Glauber dynamics of the Ising ferromagnet in a field on the three-leg tube

Every site of the three-leg tube (each site has 2 leg bonds and 2 rung bonds) has a spin + or −. A configuration's weight has a factor 4/3 per leg bond with equal spins, 5/3 per rung bond with equal spins and 5 per +. At rate 1 each site is redrawn given the rest. Bound the generator's least nonzero decay rate Δ, for all large periodic systems whose length is a multiple of 6 cells.

All bounds and ranges are rounded outwards (lower limits down, upper ones up). The percentage width comes from the printed bounds.

Dobrushin's bound. A one-site difference between two coupled copies heals at rate 1. It spreads to a neighbour no faster than its influence, the total variation by which it changes that neighbour's law. So Δ ≥ 1 − Σ influence. Throughout, outside neighbours are treated as independent, even if shared or adjacent, which only adds cases. A site's law, as one neighbour (the partner) changes, with one row for each value of its odds:
other neighbours | odds +:− without the partner | P(+) if the partner is +, − | influence (decimals rounded up)
leg bond:
leg +, rung ++ | 500:27 | 2000/2081, 125/134 | 0.0283
leg +, rung +− | 20:3 | 80/89, 5/6 | 35/534
leg +, rung −− | 12:5 | 16/21, 9/14 | 5/42
leg −, rung ++ | 125:12 | 125/134, 125/141 | 875/18894
leg −, rung +− | 15:4 | 5/6, 45/61 | 35/366
leg −, rung −− | 27:20 | 9/14, 81/161 | 45/322
rung bond:
leg ++, rung + | 400:27 | 2000/2081, 80/89 | 0.0623
leg ++, rung − | 16:3 | 80/89, 16/21 | 256/1869
leg +−, rung + | 25:3 | 125/134, 5/6 | 20/201
leg +−, rung − | 3:1 | 5/6, 9/14 | 4/21
leg −−, rung + | 75:16 | 125/141, 45/61 | 1280/8601
leg −−, rung − | 27:16 | 45/61, 81/161 | 2304/9821
With the largest influences rounded up, 1 − (2·45/322 + 2·0.2346) gives Δ ≥ 0.251.

Pairs. Minus the generator is a sum H of projectors hₓ = 1 − (conditional average over site x), which commute unless adjacent, so H² ≥ H + Σ{h,h′} over bonds. Also {h,h′} ≥ −c(h + h′), with c the two sites' maximal correlation given the rest. The largest distinct values:
bond | their odds without each other | joint weights | c²
leg | 27:20, 27:20 | [[729,405], [405,400]] | 127575²/(1134·805·1134·805) = 2025/103684
rung | 27:16, 27:16 | [[3645,1296], [1296,1280]] | 0.0550
So the largest c on each bond equals the largest influence, and this gains nothing on Dobrushin.

The coefficient of h may depend on the other sites, which h leaves alone. An exact check shows {h,h′} + ah + a′h′ ≥ 0 with these a, listed by the site's odds without its partner, for partner +, −:
leg bond: 500:27 → 0.07, −0.03; 20:3 → 0.09, −0.02; 125:12 → 0.07, −0.02; 27:20 → 0.38, 0; 12:5 → 0.24, −0.06; 15:4 → 0.15, −0.04
rung bond: 400:27 → 0.12, −0.04; 16:3 → 0.23, −0.05; 25:3 → 0.17, −0.04; 75:16 → 0.21, 0.01; 27:16 → 0.45, 0.19; 3:1 → 0.29, 0.03
Over its bonds, a site's a add up, for example, to 2·0.07 + 2·0.12 = 0.38 amid leg ++, rung ++; 2·0.09 − 0.04 + 0.23 = 0.37 amid leg ++, rung +−; −0.03 + 0.07 + 2·0.17 = 0.38 amid leg +−, rung ++; −0.02 + 0.15 − 0.04 + 0.29 = 0.38 amid leg +−, rung +−; 0.38 − 0.06 + 2·0.03 = 0.38 amid leg +−, rung −−; −2·0.02 + 2·0.21 = 0.38 amid leg −−, rung ++; −2·0.04 + 0.01 + 0.45 = 0.38 amid leg −−, rung +−. The largest possible sum is 0.38, so Δ ≥ 0.62.

Clusters. A semidefinite program shares the products in H² among the bonds and the connected sets of k sites, so that each set's Σb{h,h′} + Σah is ≥ 0 for every boundary. Then Δ ≥ 1 − Σa, summed over the sets that contain a site.
k | shapes | boundary cases | Δ ≥ (each a constant) | Δ ≥ (each a depends on the neighbours) | unknowns in the latter | seconds
2 | 2 | 42 | 0.251 | 0.644 | 24 | 0.03
3 | 3 | 259 | 0.402 | 0.716 | 100 | 0.5
4 | 7 | 1645 | 0.488 | 0.764 | 273 | 29
Without the positive products of non-neighbours, k = 4 gives 0.707.

Upper bound. Δ ≤ ⟨H²⟩/⟨H⟩ for any test function. Take Σεₓuₓ, with u = 1, −1 on +, − and ε of one sign. With dₓ = hₓuₓ, the ratio is 1 + 2Σ_bonds Re(ε*ε′)⟨dd′⟩/Σ_sites |ε|²⟨d²⟩. Each average lies between its extremes over all boundary conditions of a surrounding patch:
patch | ⟨d²⟩ | ⟨dd′⟩ leg | ⟨dd′⟩ rung | Δ ≤
8 sites (0.03 s) | 0.18 to 0.218 | −0.0106 to −0.0059 | −0.0197 to −0.0134 | 0.823
10 sites (0.04 s) | 0.181 to 0.191 | −0.00823 to −0.00599 | −0.0151 to −0.0136 | 0.795
14 sites (0.06 s) | 0.182 to 0.184 | −0.00626 to −0.00606 | −0.014 to −0.0136 | 0.787
20 sites (1 s) | 0.18217 to 0.18226 | −0.006078 to −0.006068 | −0.01368 to −0.01366 | 0.784
Per cell, the last is 1 + (−6·0.006068 − 6·0.01366)/(3·0.18226). So 0.764 ≤ Δ ≤ 0.784, a width of 2.6% of the upper bound.